Exactly solvable pieces for the spin-1 Heisenberg model on a five-coordinated trigonal net, J = (1, 1/3, −3/4)

Spins 1 sit on an infinite five-coordinated trigonal net. Its 3D cell has six sites (A1 to A6), and A2(−1,0,0) is A2 shifted by (−1,0,0) cells. Each cell's 15 bonds form three symmetry classes:
class 1, J₁ = 1: A1–A2(−1,0,0), A1–A3, A2–A5, A3–A4, A4–A6(−1,0,0), A5–A6 (making hexagons)
class 2, J₂ = 1/3: A1–A6(0,1,0), A2–A4(0,0,1), A3–A5(−1,−1,1) (making dimers)
class 3, J₃ = −3/4: A1–A2, A1–A3(0,1,0), A2–A5(0,0,1), A3–A4(0,0,1), A4–A6, A5–A6(0,1,0) (making hexagons)
H = Σ J Sᵢ·Sⱼ counts each bond once, with ħ = 1. Bound the ground-state energy per site, e.

Decimal bounds are rounded outwards (lower ones down, upper ones up). Gaps and percentages come from the printed numbers.

Let cₖ be the mean of ⟨S·S⟩ over class k. The classes have 1, 1/2 and 1 bonds per site, so e = c₁ + (1/6)c₂ − (3/4)c₃. An operator inequality on a small piece, averaged over its symmetry copies, constrains c₁, c₂ and c₃ in any state. Minimizing e under such constraints gives a lower bound. A piece's sites are numbered as listed, and a sum of spins shares its letter with its quantum number.

Single bonds allow −2 ≤ c₁, c₂, c₃ ≤ 1, so e ≥ −37/12, with the optimum c = (−2, −2, 1).

Stars.
(a) On the two-arm star {A1, A3, A2(−1,0,0)}, K = S₂+S₃ and T = S₁+K give S₁·K = (1/2)T(T+1) − (1/2)K(K+1) − 1, with minimum −3 at (K, T) = (2, 1) (next −2 at (1, 0), then −1 at (1, 1) and (2, 2)). Its two bonds of class 1 give 2c₁ ≥ −3, which the last optimum's −4 violates.
(b) On the three-arm star {A1, A3, A2(−1,0,0), A6(0,1,0)}, K = S₂+S₃+S₄ and T = S₁+K give S₁·K = (1/2)T(T+1) − (1/2)K(K+1) − 1, with minimum −4 at (K, T) = (3, 2) (next −3 at (2, 1), then −2 at (1, 0)). Its bonds 1–2, 1–3 (class 1) and 1–4 (class 2) give 2c₁ + c₂ ≥ −4, which the last optimum's −6 violates.
By c₃ ≤ 1, (a) and (b), e = (3/4)(−c₃) + (1/3)(2c₁) + (1/6)(2c₁ + c₂) ≥ −3/4 − 1 − 2/3 = −29/12, now at c = (−3/2, −1, 1).

Complete multipartite pieces gain nothing, as c = (−3/2, −1, 1) still satisfies the one inequality kept for these pieces: c₁ + c₂ + 2c₃ ≥ −6, from equal weights on the square {A1, A5, A2, A6(0,1,0)} (opposite corners first).

Trial states give upper bounds.
Put A3 and A5 down and A1, A2, A4 and A6 up, reversing with each step along the first, second or third axis. Then 6 of 6, 3 of 3 and 0 of 6 bonds are antiparallel, so c = (−1, −1, 1) and e ≤ −23/12 < −1.9166.
On each antiparallel bond of class 1, with i up and j down, now apply exp(−2iθ SˣᵢSʸⱼ), and write s = sin θ, u = cos θ. These gates commute, and a partner of spin S shortens a site's mean spin by u^(2S). Summing 2S over a site's partners gives m = 4. With g = uᵐ⁻¹, a gated bond's ⟨S·S⟩ is multiplied by gᵢgⱼ + s(gᵢ + gⱼ), and any other's by u^(2S) for each partner that its ends don't share:
  c₁ = −u⁶ − 2su³
  c₂ = −u⁸
  c₃ = u⁸
At s = 0.14, c ≈ (−1.21415, −0.92387, 0.92387) and e ≤ −2.0610.

Each row keeps the pieces above it, except in the last column. Gaps run from the exact fractions above to the −2.0610 of the gated state, relative to its magnitude.
pieces added | inequalities kept for these pieces (the strongest for each left side) | e ≥ | gap | e ≥ from these and single bonds
single bonds | 6 | −3.0834 | 50% | −3.0834
stars | 13 | −2.4167 | 17% | −2.4167
complete multipartite pieces | 1 | −2.4167 | 17% | −3.0834
Of the inequalities kept in all rows together, eleven aren't printed above, as no bound in the table needs them.

So −2.4167 ≤ e ≤ −2.0610. The gated state leaves slack 0.0761 in c₃ ≤ 1, 0.5717 in (a) and 0.6478 in (b). Multiplied by 3/4, 1/3 and 1/6, that is 16%, 54% and 30% of the gap of 0.3557. With e ≤ −2.0610, single bonds and the lettered inequalities force −1.500 ≤ c₁ ≤ −0.977; c₃ ≥ 0.525.